Orientation of HBeBr in 500 kV/cm and 1000 GW/cm²

Treat HBeBr as a rigid linear rotor with B = 12.46 GHz. A static field of 500 kV/cm acts on its dipole of 0.32 D, and a nonresonant laser of 1000 GW/cm², polarized along that field, acts on its polarizability anisotropy of 1.8 Å³ (B3LYP/def2-TZVPPD). The coupling is 0.5034 GHz per D·kV/cm and 0.3163 GHz per Å³·GW/cm². In units of B, rounded, with constants dropped and nuclear spin ignored,

H = J² − 6.46 cos θ − 45.7 cos²θ,

where θ is the angle between axis and field. The angular momentum J has projection M = 2 on the field. Bound the lowest energy E in this sector, and its ⟨cos θ⟩. All claims are about this model, not about experiment.

Bounds, including derived ones and the tabulated min U and max U, are rounded outwards (lower ones down, upper ones up). Slacks come from the printed numbers.

Put c = cos θ and write the state's θ dependence as (1 − c²)f(c). Then H takes f to −(1 − c²)f″ + 6cf′ + (6 − 6.46c − 45.7c²)f. Dropping the derivatives gives E ≥ −46.16, from c = 1. The field-free state f = 1 has ⟨c⟩ = 0 and ⟨c²⟩ = 1/7, so E ≤ −0.52.

For f = exp(∫W dc) the local energy is

U = 6 − 6.46c − 45.7c² + 6cW − (1 − c²)(W′ + W²),

and Barta's inequalities put E between its least and greatest values on [−1, 1]. The least is concave in W, so finding a good polynomial W is a convex problem.

W = 1 gives U = 5 − 0.46c − 44.7c², with minima −39.2 at c = −1 and −40.2 at c = 1.

W = 1.5 + 4.6c gives U = −0.85 − 11.26c − 32.41c² + 13.8c³ + 21.16c⁴, with minima −14.64 at c = −1 and −15.01 at c = 0.76.

W = 3.037 + 4.49c − 2.1c² gives U ≈ −7.7134 − 11.3103c − 12.4513c² + 29.3303c³ + 2.9947c⁴ − 18.858c⁵ + 4.41c⁶, with minima −13.595 at c = −0.88, −13.605 at c = 0.69 and −13.598 at c = 1.

In the table, Ritz's upper bound uses a polynomial f of one degree more than W. Degree 25 gives E ≤ −13.37516190, which is 12.9 below the field-free state's energy. Slack is the distance from min U up to that bound, relative to 12.9. The moments are those of the dual optimum, an uncertified distribution on the lowest points of U.

degree of W | min U | slack | max U | Ritz | ⟨c⟩ | ⟨c²⟩ | time
0 | −41 | 214% | 6 | −4.6 | 0.000 | 1.000 | 30 ms
1 | −15.1 | 13% | 1 | −9.3 | 0.687 | 0.588 | 40 ms
2 | −13.61 | 1.8% | −6.0 | −11.7 | 0.725 | 0.572 | 60 ms
3 | −13.398 | 0.18% | −3.4 | −12.88 | 0.736 | 0.571 | 100 ms
5 | −13.3801 | 0.038% | 21 | −13.355 | 0.734 | 0.571 | 200 ms
7 | −13.37587 | 0.0055% | −8.6 | −13.37486 | 0.739 | 0.571 | 300 ms
10 | −13.37528 | 0.00092% | −11.7 | −13.37516176 | 0.740 | 0.571 | 500 ms

The state of degree 25 has ⟨c⟩ = 0.740 and ⟨c²⟩ = 0.571. Altogether −13.37528 ≤ E ≤ −13.37516190, or about −166.7 GHz for HBeBr. Barta's lower bound is closer than Ritz's upper one at degree 1, 2, 3 and 5. The constant W = 6.46/6 would make U flat, and the bound exact, if the cos²θ coupling were W² ≈ 1.16 in place of 45.7.

E is concave in the coupling x = 6.46 of cos θ, with slope −⟨cos θ⟩. Lower bounds on either side (each from its own W), with the Ritz bound at x (rounded up), therefore enclose the slope. W of degree 0 gives E ≥ −41 at x = −23.54 and E ≥ −40 at 36.46, so (−41 + 13)/30 ≤ ⟨cos θ⟩ ≤ (−13 + 40)/30, or −1.0 ≤ ⟨cos θ⟩ ≤ 0.9 (one side is trivial). W of degree 1 gives E ≥ −13.1 at x = −3.54 and E ≥ −22.1 at 16.46, so (−13.1 + 13.3)/10 ≤ ⟨cos θ⟩ ≤ (−13.3 + 22.1)/10, or 0.02 ≤ ⟨cos θ⟩ ≤ 0.88. W of degree 10 gives E ≥ −13.15352 at x = 6.16 and E ≥ −13.5973 at 6.76, so (−13.15352 + 13.37516)/0.3 ≤ ⟨cos θ⟩ ≤ (−13.37516 + 13.5973)/0.3, or 0.7388 ≤ ⟨cos θ⟩ ≤ 0.7405. The mean dipole of HBeBr along the field is between 0.23641 and 0.23696 D.

Gaps and ratios use the printed bounds unless stated. Intermediate decimals and uncertified values are each rounded from full precision. The final lower bound is the table's at degree 10.